The 4pπ level of He⁺ beside an antiproton at R = 15 bohr

An electron in ℝ³ has H = −½Δ − 2/r_A + 1/r_B in atomic units, with A and B fixed 15 apart. In ξ = (r_A+r_B)/15 and η = (r_B−r_A)/15, 4pπ has axial angular momentum m = 1, 2 nodes in ξ and no node in η. We enclose the 4pπ eigenvalue E.

Bounds are rounded outwards (lower ones down, upper ones up). Gaps and percentages come from the printed numbers, unless stated otherwise.

At R = 0 the level is the 4p state of charge 1, at −1/32. At large R, 4pπ becomes A's n = 4 parabolic state with n₁ = 2, n₂ = 0, at −1/8.

With E = −(2/225)p², 2r_Ar_B(H−E) splits into
X = −∂(ξ²−1)∂ + 1/(ξ²−1) + p²(ξ²−1) − 15ξ on ξ > 1 and Y = −∂(1−η²)∂ + 1/(1−η²) + p²(1−η²) − 45η on |η| < 1.
Let α be X's third eigenvalue, and β Y's lowest. Both grow with p, and they cancel at the p of 4pπ. So any p and λ with α ≥ λ ≥ −β prove E ≥ −(2/225)p², and the reverse inequalities prove the reverse.

For a lower bound take p = 3.01 and λ = 23.5, and put ν = 15/2p = 750/301 and x = 6.02(ξ−1). Expand in Laguerre functions, f = √x e^(−x/2) Σ cₖLₖ⁽¹⁾(x), whose squared norms go as the binomials C(k+1,1). X is the diagonal 12.04(k+1) − ν(ν−1) − 15, plus D†D with D = x d/dx + x/2 − 449/301, minus 3.01/(x+12.04). D†D is a sum of squares that link neighbouring k. The last term is −1/4 plus more squares, since f²x/(x+12.04) is the minimum of (f−d)² + xd²/12.04 over a second series d with coefficients dₖ. Dropping the squares that reach k ≥ 5 can only lower X − 23.5. It leaves a diagonal tail ≥ 29.7 and this form, exact in the proof and rounded here:
−30.43c₀² − 36.77c₁² − 19.04c₂² + 22.77c₃² + 88.67c₄² + (0.9917c₀ + 2c₁)² + 2(−0.008306c₁ + 3c₂)² + 3(−1.008c₂ + 4c₃)² + 4(−2.008c₃ + 5c₄)² + 0.25(c₀ − d₀)² + 0.5(c₁ − d₁)² + 0.75(c₂ − d₂)² + (c₃ − d₃)² + 1.25(c₄ − d₄)² + 0.04153(d₀ − d₁)² + 0.1246(d₁ − d₂)² + 0.2492(d₂ − d₃)² + 0.4153(d₃ − d₄)².
Gaussian elimination, here and below on the exact form, gives the pivots 0.292 (d₀), −29.4 (c₀), 0.660 (d₁), −32.5 (c₁), 1.10 (d₂), 2.25 (c₂), 1.60 (d₃), 20.5 (c₃), 1.55 (d₄), 108 (c₄). Each negative one counts an eigenvalue under λ, and with 2 negative pivots, α ≥ 23.5.

On series Σ (2l+1)uₗPₗ⁽¹⁾(η) of associated Legendre functions, Y + 23.5 has the form Σ C(l+1,2)[(2l+1)(l²+l−21.5)uₗ² + 45(l+2)(uₗ−uₗ₊₁)² + 9.0601(l+2)(l+3)(uₗ−uₗ₊₂)²/(2l+3)]. Dropping the squares that reach l ≥ 9 leaves a tail ≥ 68.5 and this symmetric 8×8 band matrix:
l | diagonal | to l+1 | to l+2 | pivot
1 | 98.24 | −135 | −21.74 | 98.2
2 | 520.2 | −540 | −77.66 | 335
3 | 1694 | −1350 | −181.2 | 719
4 | 4339 | −2700 | −345.9 | 1264
5 | 9594 | −4725 | −585.4 | 2071
6 | 19141 | −7560 | −913.3 | 4085
7 | 33975 | −11340 | – | 13387
8 | 43159 | – | – | 29578
With no negative pivot, β ≥ −23.5 and E ≥ −(2/225)(3.01)² ≥ −0.0806.

For an upper bound keep every square, but set the coefficients with k ≥ 5 or l ≥ 9 to zero, which can only raise α and β. At p = 2.99, λ = 23.4 and ν = 750/299, X − 23.4 gives
−30.47c₀² − 37.03c₁² − 19.66c₂² + 21.63c₃² + 86.83c₄² + (1.008c₀ + 2c₁)² + 2(0.008361c₁ + 3c₂)² + 3(−0.9916c₂ + 4c₃)² + 4(−1.992c₃ + 5c₄)² + 5(−2.992c₄)² + 0.25(c₀ − d₀)² + 0.5(c₁ − d₁)² + 0.75(c₂ − d₂)² + (c₃ − d₃)² + 1.25(c₄ − d₄)² + 0.04181(d₀ − d₁)² + 0.1254(d₁ − d₂)² + 0.2508(d₂ − d₃)² + 0.4181(d₃ − d₄)² + 0.6271d₄²,
with pivots 0.292 (d₀), −29.4 (c₀), 0.661 (d₁), −32.8 (c₁), 1.10 (d₂), 1.53 (c₂), 1.59 (d₃), −9.50 (c₃), 2.22 (d₄), 399 (c₄), so α < 23.4. Y + 23.4 gives Σ C(l+1,2)[(2l+1)(l²+l−21.6)uₗ² + 45(l+2)(uₗ−uₗ₊₁)² + 8.9401(l+2)(l+3)(uₗ−uₗ₊₂)²/(2l+3)], which is about −7159 at (u₁, u₂, u₃, u₄, u₅, u₆, u₇, u₈) = (100, 67, 37, 17, 7, 2, 1, 0). So β < −23.4 and E < −0.0794.

Keeping N Laguerre and L Legendre terms, and tuning p, gives these bounds on E. The spreads are the distances between the two bounds on α, and on β, at the true p.
N | L | α spread | β spread | lower | upper | gap/(−E) | time
0 | 0 | – | – | −0.216 | none | – | 6 ms
4 | 2 | 0.1 | 30 | −0.149 | −0.049 | 125% | 10 ms
4 | 4 | 0.1 | 8 | −0.105 | −0.075 | 37% | 10 ms
4 | 6 | 0.1 | 0.5 | −0.0817 | −0.0797 | 2.5% | 8 ms
5 | 8 | 0.01 | 0.006 | −0.080117 | −0.080057 | 0.075% | 8 ms
6 | 10 | 0.001 | 3×10⁻⁵ | −0.0800770 | −0.0800726 | 0.0055% | 10 ms
8 | 10 | 2×10⁻⁵ | 3×10⁻⁵ | −0.08007430 | −0.08007415 | 0.00019% | 10 ms
10 | 12 | 4×10⁻⁷ | 5×10⁻⁸ | −0.0800741858 | −0.0800741845 | 1.6×10⁻⁶% | 9 ms
The first row, with no squares, solves 12p + 7.5/p − 56.25/p² = 58.25. With long cuts but one whole group of squares omitted, the bound is −0.119 without 45(1−η) (49% too low), −0.102 without D†D (27% too low), −0.0906 without p²(1−η²) (13% too low) and −0.08026 without the differences of the dₖ (0.23% too low).

Uncertified, the eigenfunctions of X and Y for 4pπ have ⟨ξ⟩ = 1.804, ⟨ξ²⟩ = 3.688, ⟨η⟩ = 0.815 and ⟨η²⟩ = 0.680. So ⟨1/r_A⟩ = (2/15)(1.804 + 0.815)/(3.688 − 0.680) = 0.116, ⟨1/r_B⟩ = (2/15)(1.804 − 0.815)/(3.688 − 0.680) = 0.0438. Their unrounded values give ⟨−½Δ⟩ = 0.108 and, by the virial theorem, dE/dR = −0.0019.

Going through the united atom's n = 4 shell, cuts that reach a gap of 0.01% before rounding give:
level | ξ, η nodes | p | N | L | E
4sσ | 3, 0 | 3.1 | 8 | 9 | [−0.084119, −0.084112]
4pσ | 2, 1 | 2.9 | 5 | 11 | [−0.075086, −0.075082]
4pπ | 2, 0 | 3.0 | 6 | 9 | [−0.080079, −0.080072]
4dσ | 1, 2 | 2.6 | 3 | 12 | [−0.059528, −0.059526]
4dπ | 1, 1 | 2.8 | 4 | 10 | [−0.068473, −0.068468]
4dδ | 1, 0 | 2.9 | 4 | 9 | [−0.074885, −0.074878]
4fσ | 0, 3 | 1.9 | 4 | 12 | [−0.030557, −0.030555]
4fπ | 0, 2 | 2.3 | 3 | 11 | [−0.047490, −0.047487]
4fδ | 0, 1 | 2.6 | 2 | 10 | [−0.059729, −0.059727]
4fφ | 0, 0 | 2.8 | 3 | 8 | [−0.068128, −0.068123]
This proves 4sσ < 4pπ < 4pσ < 4dδ < 4dπ < 4fφ < 4fδ < 4dσ < 4fπ < 4fσ.